Concavity in a coupling for the quantum dimer model on a graph of twelve sites and 17 bonds

The bonds ⟨ij⟩ are 1–2, 1–3, 2–4, 2–5, 3–5, 3–6, 4–7, 5–7, 5–8, 6–8, 6–9, 7–10, 8–10, 8–11, 9–11, 10–12, 11–12. The states are the coverings of all sites by disjoint bonds. Each way of re-pairing two dimers has amplitude −t, and adds v to the energy of the covering that allows it. Bound the lowest eigenvalue E(v) over the whole range given, and at its midpoint the ground-state mean O of dH/dv, which is the number of possible re-pairings.
  (a) t = 3; −1 ≤ v ≤ 5
  (b) t = 1; −6 ≤ v ≤ −2
  (c) t = 3; −2 ≤ v ≤ 4
  (d) t = 1; −2 ≤ v ≤ 0

Bounds are rounded outwards (lower ones down, upper ones up). Percentages come from the rounded numbers as printed.

(a) No off-diagonal element is positive, so by Perron–Frobenius some ground state is nonnegative and has every symmetry. Up to the site permutations (1 4)(3 7)(6 10)(9 12) and (1 12)(2 11)(3 10)(4 9)(5 8)(6 7), the amplitudes (with their weights) are ψ₁ on [1–2 3–5 4–7 6–8 9–11 10–12] (2), ψ₂ on [1–2 3–5 4–7 6–9 8–10 11–12] (2), ψ₃ on [1–2 3–5 4–7 6–9 8–11 10–12] (4), ψ₄ on [1–2 3–6 4–7 5–8 9–11 10–12] (2), ψ₅ on [1–3 2–5 4–7 6–9 8–11 10–12] (1). The weight w counts the configurations that share an amplitude. H is symmetric for the squared norm Σ wψ², and ⟨H⟩ = Σ wψ(Hψ)/Σ wψ². On the amplitudes, H acts as
  (Hψ)₁ = 3vψ₁ − 6ψ₃ − 3ψ₄
  (Hψ)₂ = 2vψ₂ − 6ψ₃
  (Hψ)₃ = −3ψ₁ − 3ψ₂ + 3vψ₃ − 3ψ₅
  (Hψ)₄ = −3ψ₁ + vψ₄
  (Hψ)₅ = −12ψ₃ + 4vψ₅

For any positive ψ, the lowest level is a weighted average of the entry-by-entry ratios Hψ/ψ, as the overlap of ψ with that nonnegative ground state shows. So the least ratio is a lower bound (Barta). Barta's bound at the two ends:
  at v = −1, ψ = (28, 23, 37, 8, 57) gives Hψ = (−330, −268, −435, −92, −672) and E ≥ −224/19 ≥ −11.79
  at v = 5, ψ = (17, 9, 9, 45, 7) gives Hψ = (66, 36, 36, 174, 32) and E ≥ 58/15 ≥ 3.86
A minimum of linear functions is concave, so in between E lies above the chord through these bounds: E ≥ −9.182 + 2.608v, with its left end kept and its slope rounded down.

The trial state (8, 8, 9, 5, 10) gives
  E ≤ [−1104 − 864 − 2808 − 240 − 1080 + (384 + 256 + 972 + 50 + 400)v]/(128 + 128 + 324 + 50 + 100) = (−6096 + 2062v)/730,
so −3.966 ≤ E(2) ≤ −2.7. The midpoint's ground state is a trial state at both ends, so E(midpoint ± s) ≤ E(midpoint) ± sO. Thus (3.86 + 2.7)/3 ≤ O ≤ (−2.7 + 11.79)/3, or 2.186 ≤ O ≤ 3.030. Numerically (uncertified) E(2) ≈ −2.702 and O ≈ 2.821, so the range is 30% of |O|.

(b) Now
  (Hψ)₁ = 3vψ₁ − 2ψ₃ − ψ₄
  (Hψ)₂ = 2vψ₂ − 2ψ₃
  (Hψ)₃ = −ψ₁ − ψ₂ + 3vψ₃ − ψ₅
  (Hψ)₄ = −ψ₁ + vψ₄
  (Hψ)₅ = −4ψ₃ + 4vψ₅

Barta's bound at the two ends:
  at v = −6, ψ = (2, 1, 5, 1, 30) gives Hψ = (−47, −22, −123, −8, −740) and E ≥ −74/3 ≥ −24.67
  at v = −2, ψ = (13, 8, 22, 2, 57) gives Hψ = (−124, −76, −210, −17, −544) and E ≥ −105/11 ≥ −9.55
The chord gives E ≥ −1.99 + 3.78v.

The trial state (1, 1, 3, 0, 13) gives
  E ≤ [−12 − 12 − 180 − 156 + (6 + 4 + 108 + 676)v]/(2 + 2 + 36 + 169) = (−360 + 794v)/209,
so −17.110 ≤ E(−4) ≤ −16.91. The ends then give (−9.55 + 16.91)/2 ≤ O ≤ (−16.91 + 24.67)/2, or 3.680 ≤ O ≤ 3.880. Numerically E(−4) ≈ −16.931 and O ≈ 3.801, so the range is 5.3% of |O|.

(c) Now
  (Hψ)₁ = 3vψ₁ − 6ψ₃ − 3ψ₄
  (Hψ)₂ = 2vψ₂ − 6ψ₃
  (Hψ)₃ = −3ψ₁ − 3ψ₂ + 3vψ₃ − 3ψ₅
  (Hψ)₄ = −3ψ₁ + vψ₄
  (Hψ)₅ = −12ψ₃ + 4vψ₅

Barta's bound at the two ends:
  at v = −2, ψ = (8, 6, 11, 2, 19) gives Hψ = (−120, −90, −165, −28, −284) and E ≥ −15
  at v = 4, ψ = (21, 17, 16, 36, 14) gives Hψ = (48, 40, 36, 81, 32) and E ≥ 9/4 = 2.25
The chord gives E ≥ −9.25 + 2.875v.

The trial state (9, 9, 11, 4, 14) gives
  E ≤ [−1404 − 1188 − 4224 − 216 − 1848 + (486 + 324 + 1452 + 32 + 784)v]/(162 + 162 + 484 + 32 + 196) = (−8880 + 3078v)/1036,
so −6.375 ≤ E(1) ≤ −5.6. The ends then give (2.25 + 5.6)/3 ≤ O ≤ (−5.6 + 15)/3, or 2.616 ≤ O ≤ 3.134. Numerically E(1) ≈ −5.603 and O ≈ 2.970, so the range is 17% of |O|.

(d) Now
  (Hψ)₁ = 3vψ₁ − 2ψ₃ − ψ₄
  (Hψ)₂ = 2vψ₂ − 2ψ₃
  (Hψ)₃ = −ψ₁ − ψ₂ + 3vψ₃ − ψ₅
  (Hψ)₄ = −ψ₁ + vψ₄
  (Hψ)₅ = −4ψ₃ + 4vψ₅

Barta's bound at the two ends:
  at v = −2, ψ = (13, 8, 22, 2, 57) gives Hψ = (−124, −76, −210, −17, −544) and E ≥ −105/11 ≥ −9.55
  at v = 0, ψ = (34, 30, 43, 12, 60) gives Hψ = (−98, −86, −124, −34, −172) and E ≥ −124/43 ≥ −2.89
The chord gives E ≥ −2.89 + 3.33v.

The trial state (5, 4, 8, 1, 15) gives
  E ≤ [−170 − 128 − 768 − 10 − 480 + (150 + 64 + 768 + 2 + 900)v]/(50 + 32 + 256 + 2 + 225) = (−1556 + 1884v)/565,
so −6.220 ≤ E(−1) ≤ −6.08. The ends then give (−2.89 + 6.08) ≤ O ≤ (−6.08 + 9.55), or 3.190 ≤ O ≤ 3.470. Numerically E(−1) ≈ −6.092 and O ≈ 3.340, so the range is 8.4% of |O|.